Weighted Anderson clusters for a spin-½ Heisenberg strip with two sites and one pentagon per cell

Each cell n ∈ ℤ has spins aₙ and bₙ of length ½ (ħ = 1), and

H = Σₙ [aₙ·bₙ + aₙ·aₙ₊₁ + bₙ·bₙ₊₂].

Bound the ground-state energy per cell, e, by sharing each coupling among its copies in a finite cluster, equally and then optimally.

Gaps come from the printed, rounded bounds.

If the translates of K add up to H, then e is at least K's lowest level. All bounds are verified and rounded outwards. On the consecutive sites b₁, a₂, b₂, a₃, b₃ (written b₁…b₃), equal shares give

K = (1/2) (a₂·b₂ + a₃·b₃) + a₂·a₃ + b₁·b₃.

The sectors of K begin at −1.588 for total spin ½ (5 multiplets), −0.624 for 3/2 (4) and 0.75 for 5/2 (1). So e ≥ −1.588.

On a₁…b₃, equal shares give

K = (1/3) (a₁·b₁ + a₂·b₂ + a₃·b₃) + (1/2) (a₁·a₂ + a₂·a₃) + b₁·b₃.

The sectors of K begin at −1.185 for total spin 0 (5 multiplets), −4/3 for 1 (9), −0.452 for 2 (5) and 0.75 for 3 (1). So e ≥ −4/3.

The lowest multiplet has ⟨a₁·b₁⟩ = −0.06, ⟨a₂·b₂⟩ = −0.31 and ⟨a₃·b₃⟩ = −0.06. To first order, moving part of a positive coupling to a copy with a higher mean raises the level. Optimizing and rounding gives

K = 0.5 a₁·b₁ + 0.5 a₃·b₃ + 0.5 a₁·a₂ + 0.5 a₂·a₃ + b₁·b₃.

The sectors of K begin at −(2 + √10)/4 ≈ −1.291 for total spin 0, −(2 + √10)/4 ≈ −1.291 for 1, −0.576 for 2 and 0.75 for 3. So e ≥ −1.291. These shares leave b₂ out altogether.

Matrix-product states of bond dimension χ give e ≤ −0.820 (χ = 2), −0.881 (χ = 4), −0.944 (χ = 8), −0.960 (χ = 16), −0.968 (χ = 32) and −0.970 (χ = 48). For 11 of the 19 clusters tried, picked by their results, the table has the lower bound with equal shares, that level's total spin, and the bound with optimized shares. A gap is the distance to −0.970 as a fraction of |e| ≈ 0.970.

cluster | spins | states | equal shares | total spin | gap | optimized | gap | time
b₁…b₃ | 5 | 32 | −1.588 | ½ | 64% | −1.576 | 62% | 0.02 s
a₁…b₃ | 6 | 64 | −4/3 | 1 | 37% | −1.291 | 33% | 0.02 s
a₁…a₄ | 7 | 128 | −1.397 | ½ | 44% | −1.289 | 33% | 0.03 s
a₁…b₄ | 8 | 256 | −1.330 | 0 | 37% | −1.281 | 32% | 0.09 s
b₁…b₅ | 9 | 512 | −1.192 | ½ | 23% | −1.096 | 13% | 0.1 s
a₁…b₅ | 10 | 1024 | −1.194 | 0 | 23% | −1.068 | 10% | 0.1 s
b₁…b₆ | 11 | 2048 | −1.129 | ½ | 16% | −1.061 | 9.4% | 0.4 s
a₁…b₆ | 12 | 4096 | −1.139 | 0 | 17% | −1.056 | 8.9% | 0.8 s
b₁…b₇ | 13 | 8192 | −1.114 | ½ | 15% | −1.045 | 7.7% | 1 s
a₁…b₇ | 14 | 16384 | −1.087 | 0 | 12% | −1.029 | 6.1% | 3 s
b₁…a₈ | 14 | 16384 | −1.131 | 0 | 17% | −1.043 | 7.5% | 4 s

So −1.029 ≤ e ≤ −0.970. The lower bound comes from the row a₁…b₇, by a separate certificate that is not printed. Optimized, a₁…b₅ already beats the −1.087 of 14 spins with equal shares. On b₁…b₆ optimizing gains 0.068. With the rest kept equal, reweighting aₙ·bₙ alone recovers 81% of the unrounded gain; aₙ·aₙ₊₁ alone, 3%; bₙ·bₙ₊₂ alone, 4% (separate gains need not add up).

On a₁…b₇, the rounded shares below, listed from left to right, prove e ≥ −1.030. This cluster's −1.029 in the table above uses the shares before rounding. At the optimum, some state of the lowest level gives all copies of a term one mean. The means are uncertified.

term | copies' means at equal shares | new shares | common mean at the optimum | trial state
aₙ·bₙ | −0.55, −0.36, −0.13, −0.01, −0.13, −0.36, −0.55 | 0.07, 0.07, 0.28, 0.16, 0.28, 0.07, 0.07 | −0.191 | −0.264
aₙ·aₙ₊₁ | −0.28, −0.37, −0.45, −0.45, −0.37, −0.28 | 0.1, 0.18, 0.22, 0.22, 0.18, 0.1 | −0.391 | −0.341
bₙ·bₙ₊₂ | −0.33, −0.48, −0.50, −0.48, −0.33 | 0.23, 0.05, 0.44, 0.05, 0.23 | −0.446 | −0.365

Periodic rings have the uncertified energies per cell −0.9423 for 6 cells (above [−1.029, −0.970]), −0.9809 for 7 (inside) and −1.0052 for 8 (inside).

With coupling J on bₙ·bₙ₊₂, the cluster a₁…b₃ has these rounded best shares. The upper bounds use χ ≤ 16.

J | equal-share bound | shares of aₙ·bₙ | aₙ·aₙ₊₁ | e ≥ | e ≤
0.25 | −0.900 | 0.2, 0.6, 0.2 | 0.5, 0.5 | −0.880 | −0.849
0.5 | −0.969 | 0.5, 0, 0.5 | 0.5, 0.5 | −0.935 | −0.857
1.5 | −1.704 | 0.5, 0, 0.5 | 0.5, 0.5 | −1.656 | −1.150
2 | −2.076 | 0.5, 0, 0.5 | 0.5, 0.5 | −2.025 | −1.355